Ground state of a quantum tree with four Dirichlet ends

The wires are AB, FH of length 1; AD, CE, CF, EG, FO, GO of length 2; AC, EO, GO of length 3. On each, the Hamiltonian is −d²/dx². At an end marked O, ψ = 0. At the vertices A to H, ψ is continuous and its outgoing slopes add up to zero. Bound the lowest level λ₁.

Bounds are rounded outwards (lower ones down, upper ones up), and the tabulated energies are rounded up. Gaps come from the printed bounds.

The total length is 23, and cutting AB, AC, AD or FH would isolate a part from O, so rearrangement onto an interval with one free end gives λ₁ ≥ π²/2116 ≥ 0.00466.

The torsion function w solves −w″ = 1. Its vertex values, named after the vertices, obey Σ(own − neighbour's)/ℓ = Σℓ/2, summed over a vertex's wires, of lengths ℓ:

11A − 6B − 2C − 3D = 18
−2A + 2B = 1
−2A + 8C − 3E − 3F = 21
−A + D = 2
−3C + 8E − 3G = 21
−C + 4F − 2H = 5
−3E + 8G = 21
−2F + 2H = 1

So (A, B, C, D, E, F, G, H) = (8263, 8380, 5104, 8731, 3210, 3254, 1818, 3371)/234.

wire | ℓ | w, with x from the first end | maximum | ∫w | ∫w²
AB | 1 | 8263/234 + x − x²/2 | 35.81 at B | 35.65 | 1270.6
AC | 3 | 8263/234 − 3x − x²/2 | 35.31 at A | 87.94 | 2623.5
AD | 2 | 8263/234 + 2x − x²/2 | 37.31 at D | 73.29 | 2686.5
CE | 2 | 2552/117 − 713x/234 − x²/2 | 21.81 at C | 36.20 | 666.1
CF | 2 | 2552/117 − 691x/234 − x²/2 | 21.81 at C | 473/13 | 672.4
EG | 2 | 535/39 − 77x/39 − x²/2 | 535/39 at E | 288/13 | 251.3
FH | 1 | 1627/117 + x − x²/2 | 14.41 at H | 14.24 | 202.8
EO | 3 | 535/39 − 719x/234 − x²/2 | 535/39 at E | 22.83 | 221.1
FO | 2 | 1627/117 − 1393x/234 − x²/2 | 13.91 at F | 14.57 | 138.5
GO | 3 | 101/13 − 85x/78 − x²/2 | 101/13 at G | 13.90 | 79.9
GO | 2 | 101/13 − 75x/26 − x²/2 | 101/13 at G | 329/39 | 45.7

For a positive function, the least value of −w″/w is a lower bound (Barta), so λ₁ ≥ 1/max w ≥ 0.02680. As a trial state, w gives λ₁ ≤ ∫w/∫w² ≈ 365.6/8858, at most 0.04128.

A bound on λ₂ comes from the trace of the Green function. Between vertices it is the inverse R of the conductance matrix, and 117R has the lower triangle

A: 571
B: 571 688
C: 220 220 220
D: 571 571 220 805
E: 96 96 96 96 144
F: 110 110 110 110 48 172
G: 36 36 36 36 54 18 108
H: 110 110 110 110 48 172 18 289

Setting ψ = 0 at all vertices lowers no level, and reduces Σ1/λₙ by T = Σℓ(Rᵤᵤ + Rᵤᵥ + Rᵥᵥ)/3 = (1830 + 3033 + 3894 + 920 + 1004 + 612 + 633 + 432 + 344 + 324 + 216)/351 = 4414/117. It leaves the lowest levels π²/9 and π²/9. So 1/λ₁ ≤ T + 9/π², or λ₁ ≥ 0.02588, and 1/λ₂ ≤ T + 18/π² − 1/0.04128, or λ₂ ≥ 0.0652.

With more digits, the energy of w is 365.59/8858.2 ≈ 0.041271, and its variance is 23/8858.2 − 0.041271² ≈ 0.0008932. Temple's bound is 0.041271 − 0.0008932/(0.0652 − 0.041271), so λ₁ ≥ 0.00394, no better than Barta's 0.02680. Each further step solves −v″ = w and replaces w by v. The table gives its energy and variance, and Temple's bound both with λ₂ ≥ 0.0652 and with λ₂ ≥ 0.182, which an exact count of levels proves.

step | upper | variance | lower, with 0.0652 | with 0.182 | smaller gap/upper | time so far
1 | 0.041271 | 0.0008932 | 0.00394 | 0.03492 | 15% | <1 ms
2 | 0.037732 | 2.13×10⁻⁵ | 0.03695 | 0.03758 | 0.40% | 2 ms
3 | 0.037596511 | 8.561×10⁻⁷ | 0.0375654 | 0.0375905 | 0.016% | 4 ms
4 | 0.037590917 | 3.57×10⁻⁸ | 0.03758962 | 0.03759066 | 0.00068% | 5 ms